Consistent marginals for the spin-(1, ½) XXZ chain with single-ion anisotropy and a staggered field along z

Each cell n ∈ ℤ has spins aₙ and bₙ of lengths 1 and ½ (ħ = 1), and

H = Σₙ [aˣₙbˣₙ + aʸₙbʸₙ + bˣₙaˣₙ₊₁ + bʸₙaʸₙ₊₁ + 0.25 (aᶻₙbᶻₙ + bᶻₙaᶻₙ₊₁) − 0.25 (aᶻₙ)² + 0.5 aᶻₙ − 0.5 bᶻₙ].

Bound the ground-state energy per cell, e, by requiring a cluster's density matrix to look translation invariant.

Gaps and percentages come from the printed, rounded numbers, unless stated otherwise.

On the consecutive sites a₁, b₁, a₂, b₂ (written a₁…b₂), sharing each term equally among its copies gives

K = (1/2) (aˣ₁bˣ₁ + aʸ₁bʸ₁ + aˣ₂bˣ₂ + aʸ₂bʸ₂) + bˣ₁aˣ₂ + bʸ₁aʸ₂ + (1/8) (aᶻ₁bᶻ₁ + aᶻ₂bᶻ₂) + (1/4) (bᶻ₁aᶻ₂ + aᶻ₁ + aᶻ₂) − (1/8) [(aᶻ₁)² + (aᶻ₂)²] − (1/4) (bᶻ₁ + bᶻ₂),

whose translates add up to H. The lowest sectors of K begin at −1.390 for total Sᶻ = −2 (4 states), −1.8592 for −1 (8) and −1.566 for 0 (10). So e ≥ −1.860 (bounds are verified and rounded outwards). Averaged over translations, the true state has the same reduced density matrix (marginal) on a₁b₁ and a₂b₂, and minimizing ⟨K⟩ under that condition raises the bound to −1.756. To see what matters, each row below requires one more operator to have the same mean on all its copies in the cluster. Each was picked for its gain and simplicity, from up to 13 tried at that step.

operator | copies' means in the previous optimal density matrix | e ≥ | part of the full gain so far
aᶻₙ | −0.94, −0.62 | −1.786 | 71%
aᶻₙbᶻₙ | −0.26, −0.38 | −1.758 | 98%

The multipliers of these conditions add terms that cancel between translates. Rounded, they give the certificate

K′ = 0.5 (aˣ₁bˣ₁ + aʸ₁bʸ₁) + 0.5 (aˣ₂bˣ₂ + aʸ₂bʸ₂) + bˣ₁aˣ₂ + bʸ₁aʸ₂ + 0.55 aᶻ₁bᶻ₁ − 0.3 aᶻ₂bᶻ₂ + 0.25 bᶻ₁aᶻ₂ − 0.125 (aᶻ₁)² − 0.125 (aᶻ₂)² − 0.15 aᶻ₁ + 0.65 aᶻ₂ − 0.25 bᶻ₁ − 0.25 bᶻ₂.

On |1, −½, −1, −½⟩, |0, ½, −1, −½⟩, |0, −½, 0, −½⟩, |0, −½, −1, ½⟩, |−1, ½, 0, −½⟩, |−1, ½, −1, ½⟩, |−1, −½, 1, −½⟩, |−1, −½, 0, ½⟩ the matrix is [[−1.1, 0.25√2, 0, 0, 0, 0, 0, 0], [0.25√2, −1.05, 0.5√2, 0, 0, 0, 0, 0], [0, 0.5√2, 0.25, 0.25√2, 0.25√2, 0, 0, 0], [0, 0, 0.25√2, −0.5, 0, 0.25√2, 0, 0], [0, 0, 0.25√2, 0, −0.25, 0.25√2, 0.5√2, 0], [0, 0, 0, 0.25√2, 0.25√2, −1.25, 0, 0.5√2], [0, 0, 0, 0, 0.5√2, 0, 1.1, 0.25√2], [0, 0, 0, 0, 0, 0.5√2, 0.25√2, 0.3]]. The lowest sectors of K′ begin at −1.7571 for total Sᶻ = −1, −1.752 for 0 and −1.680 for 1. So e ≥ −1.758. The full −1.756 uses all the conditions, in a separate certificate.

On a₁…a₃, equal shares give −1.7738, and equal marginals on a₁b₁a₂ and a₂b₂a₃ give −1.7276.

operator | copies' means in the previous optimal density matrix | e ≥ | part of the full gain so far | lost if only this row is dropped (from unrounded values)
aᶻₙ | −0.89, −0.78, −0.89 | −1.7629 | 24% | 22%
aˣₙbˣₙ + aʸₙbʸₙ | −0.48, −0.34 | −1.7417 | 69% | 25%
bˣₙaˣₙ₊₁ + bʸₙaʸₙ₊₁ | −0.35, −0.48 | −1.7297 | 95% | 25%
(aᶻₙ)² | 0.873, 0.824, 0.873 | −1.7278 | 99.6% | 4%

Rounded, the multipliers of these conditions give

K″ = 0.3 (aˣ₁bˣ₁ + aʸ₁bʸ₁) + 0.7 (aˣ₂bˣ₂ + aʸ₂bʸ₂) + 0.7 (bˣ₁aˣ₂ + bʸ₁aʸ₂) + 0.3 (bˣ₂aˣ₃ + bʸ₂aʸ₃) + 0.125 aᶻ₁bᶻ₁ + 0.125 aᶻ₂bᶻ₂ + 0.125 bᶻ₁aᶻ₂ + 0.125 bᶻ₂aᶻ₃ − 0.25 (aᶻ₂)² + 0.5 aᶻ₂ − 0.25 bᶻ₁ − 0.25 bᶻ₂.

The lowest sectors of K″ begin at −1.7303 for total Sᶻ = −2, −1.722 for −1 and −1.684 for 0. So e ≥ −1.7303. The last row's −1.7278 uses the multipliers before rounding, and the full −1.7276 uses all the conditions, in separate certificates.

Matrix-product states of bond dimension χ give e ≤ −1.7173 (χ = 2), −1.7209 (χ = 4) and −1.7211 (χ = 8 to 32). The best product state found has −1.3701, so the correlation energy is about 0.3510. The table's three lower bounds impose no condition, equal means for the terms of H, and equal marginals. The gap from the third to −1.7211 is given relative to the correlation energy.

best cluster tried of each length | states | no condition | terms of H | marginals | gap | time
a₁b₁a₂ | 18 | −1.805 | −1.805 | −1.805 | 24% | 0.05 s
a₁…b₂ | 36 | −1.860 | −1.756 | −1.756 | 9.9% | 0.07 s
a₁…a₃ | 108 | −1.7738 | −1.7278 | −1.7276 | 1.9% | 0.1 s
a₁…b₃ | 216 | −1.800 | −1.7278 | −1.7276 | 1.9% | 0.2 s
a₁…a₄ | 648 | −1.760 | −1.7230 | −1.7227 | 0.46% | 1 s

Hence −1.7227 ≤ e ≤ −1.7211. The lower bound comes from the marginals on a₁…a₄, by a separate certificate that is not printed. On a₁…a₄, operators outside H close 16% of the gap left at −1.7230.

uncertified mean | optimum on 4 spins | on 7 | trial state
aˣₙbˣₙ + aʸₙbʸₙ | −0.437 | −0.401 | −0.398
bˣₙaˣₙ₊₁ + bʸₙaʸₙ₊₁ | −0.437 | −0.401 | −0.398
aᶻₙbᶻₙ | −0.309 | −0.325 | −0.327
bᶻₙaᶻₙ₊₁ | −0.309 | −0.325 | −0.327
(aᶻₙ)² | 0.803 | 0.828 | 0.831
aᶻₙ | −0.777 | −0.801 | −0.805
bᶻₙ | 0.277 | 0.301 | 0.305

The optimum has entropy under 0.01 bits on a₁…b₂ but 0.93 on a₁b₁, a drop that no translation-invariant state can have. On a₁…a₄ the drop is 0.23 bits.

With coefficient g on O = −aᶻₙ + bᶻₙ, equal marginals within a₁…b₃ and freshly optimized trial states with χ ≤ 16 give:

g | e ≥ | e ≤ | product state | gap | ⟨O⟩ at the optimum | in the trial state
−0.25 | −1.479 | −1.465 | −1.194 | 5.2% | 0.887 | 0.922
−0.5 | −1.7276 | −1.7211 | −1.3701 | 1.9% | 1.090 | 1.109
−0.75 | −2.0171 | −2.0140 | −1.6435 | 0.84% | 1.216 | 1.225
−1 | −2.3315 | −2.3299 | −2.0000 | 0.48% | 1.294 | 1.298
−1.5 | −3.00212 | −3.00166 | −2.75000 | 0.18% | 1.378 | 1.379